19 particles with the Coulomb repulsion 1/r in a periodic 3D cell

19 identical classical particles lie in a periodic cell of volume 19, which is a 2 : 2 : 1 box. They and their images interact by v(r) = 1/r, in a uniform neutralizing background. Enclose e₀, the least value of the energy per particle e.

Bounds are rounded outwards (lower ones down, upper ones up). Gaps come from the printed bounds.

The edges are 3.362, 3.362, 1.681, and the wave exp(2πik·x) with indices (n₁ n₂ n₃) has k² = q/11.303, where q = n₁² + n₂² + 4n₃². Take Ewald's split v = s + w with s = erfc(√π r)/r, and let a hat denote the Fourier transform. Then e = b + ½ Σ s(r) + ½ Σ m ŵ(k). The first sum is over a particle's partners and images, averaged over particles, and the second over k ≠ 0, with m = |Σ exp(2πik·x)|²/361. The constant is b = [−ŝ(0) − w(0)]/2 = −1.5. Both sums are nonnegative, and a particle's own images give 1.50×10⁻⁵, so e₀ ≥ −1.5000.

A Bravais lattice fits if its reciprocal basis has integer indices with determinant ±19. The best found are:
basis | q | first three r (partners) | ½ Σ s | ½ Σ m ŵ | e, at most
(3 −2 0) (0 3 −1) (2 2 1) | 13, 13, 12 | 1.02 (2), 1.091 (6), 1.279 (4) | 0.029915 | 0.033282 | −1.43680
(3 −1 0) (0 3 −1) (1 3 1) | 10, 13, 14 | 0.973 (2), 1.047 (2), 1.109 (2) | 0.03430 | 0.03973 | −1.4259
(1 −3 0) (2 2 −1) (3 2 1) | 10, 12, 17 | 0.902 (2), 1.123 (2), 1.147 (2) | 0.03960 | 0.04274 | −1.4176
(2 −1 −1) (2 3 0) (3 −1 1) | 9, 13, 14 | 0.953 (2), 0.957 (2), 1.164 (2) | 0.0415 | 0.0489 | −1.4096
The best of 304 numerical descents is lower by 0.00033. A particle's nearest partners average 8.42 at 0.96–1.16, 0.11 at 1.17, 0.11 at 1.18, 0.74 at 1.21–1.24, 0.32 at 1.25–1.26 and 2.84 at 1.27–1.38, and its verified energy gives e₀ ≤ −1.43713.

Following Delsarte and Yudin, move a function g(x) = Σ g_k cos(2πk·x)/19 from the first sum to the second. Both stay nonnegative if g lies below s summed over images and g_k ≥ −ŵ(k), and the bound rises by [g₀ − g(0)]/2. Linear programs find g, and Taylor bounds on boxes prove the inequality. Gaps are relative to the 0.0629 between b and the upper bound. Unused waves have g_k = 0, so their ½ Σ m ŵ is dropped, which is listed for the best trial on the same scale. The relaxed (dual) optimum can give an unused wave an impossible m ≤ −0.002, and the first with k² < 5.5 is named.
q up to | waves | lower bound | gap | dropped | violated | seconds
4 | 14 | −1.4937 | 90% | 53% | m(1 0 1) = −0.31 | 0.2
8 | 50 | −1.4779 | 65% | 52% | m(2 1 1) = −0.076 | 0.2
13 | 102 | −1.4736 | 58% | 15% | m(4 1 1) = −0.099 | 0.5
26 | 300 | −1.44612 | 14% | 0.12% | m(4 3 1) = −0.25 | 0.8
41 | 582 | −1.44440 | 12% | under 0.1% | m(7 0 0) = −0.047 | 2.4
54 | 862 | −1.44437 | 12% | under 0.1% | m(4 2 3) = −0.10 | 1.4
So −1.44437 ≤ e₀ ≤ −1.43713.

Some waves of the best certificate, with m averaged over those related by symmetry (uncertified; 0 means zero within the solvers' tolerance):
indices | number | q | k | ŵ | ŵ + g_k | m, relaxed | m, trial
(1 0 0) | 4 | 1 | 0.297 | 2.72 | 2.74 | 0 | 1×10⁻⁶
(1 1 0) | 4 | 2 | 0.421 | 1.03 | 1.03 | 0 | 5×10⁻⁵
(0 0 1) | 2 | 4 | 0.595 | 0.296 | 0.275 | 0 | 0
(1 1 1) | 8 | 6 | 0.729 | 0.113 | 0.0898 | 0 | 2×10⁻⁹
(2 0 1) | 8 | 8 | 0.841 | 0.0487 | 0.0281 | 0 | 1×10⁻⁶
(2 2 0) | 4 | 8 | 0.841 | 0.0487 | 0.0306 | 0 | 0.00033
(2 1 1) | 16 | 9 | 0.892 | 0.0328 | 0.0151 | 0 | 0.0002
(3 0 0) | 4 | 9 | 0.892 | 0.0328 | 0.0173 | 0 | 2×10⁻⁸
(3 1 0) | 8 | 10 | 0.941 | 0.0223 | 0.00905 | 0 | 2×10⁻⁶
(2 2 1) | 8 | 12 | 1.030 | 0.0107 | 0 | 0.032 | 0.16
(3 0 1) | 8 | 13 | 1.072 | 0.00746 | 0 | 0.14 | 0.29
(3 2 0) | 8 | 13 | 1.072 | 0.00746 | 0 | 0.12 | 0.25
(3 1 1) | 16 | 14 | 1.113 | 0.00525 | 0 | 0.38 | 0.17
(0 0 2) | 2 | 16 | 1.190 | 0.00263 | 0 | 0.64 | 0.15
(4 0 0) | 4 | 16 | 1.190 | 0.00263 | 0 | 0.046 | 5×10⁻⁹
(1 0 2) | 8 | 17 | 1.226 | 0.00188 | 0 | 0.073 | 0.045
(3 2 1) | 16 | 17 | 1.226 | 0.00188 | 0 | 0.061 | 0.0033
(4 1 0) | 8 | 17 | 1.226 | 0.00188 | 0 | 0.048 | 9×10⁻⁸
(1 1 2) | 8 | 18 | 1.262 | 0.00134 | 8.9×10⁻⁵ | 0 | 0.18
(3 3 0) | 4 | 18 | 1.262 | 0.00134 | 0 | 0.048 | 1×10⁻⁵
(4 1 1) | 16 | 21 | 1.363 | 0.000500 | 0.0015 | 0 | 0.11
Over all waves, and from unrounded values, the trial's ½ Σ (ŵ + g_k) m is 40% of the gap, with 18% from (4 1 1), and its pairs' s − g is the rest.

The infinite bcc crystal has e = −1.44423. That lies within the enclosure, so no frustration is proved.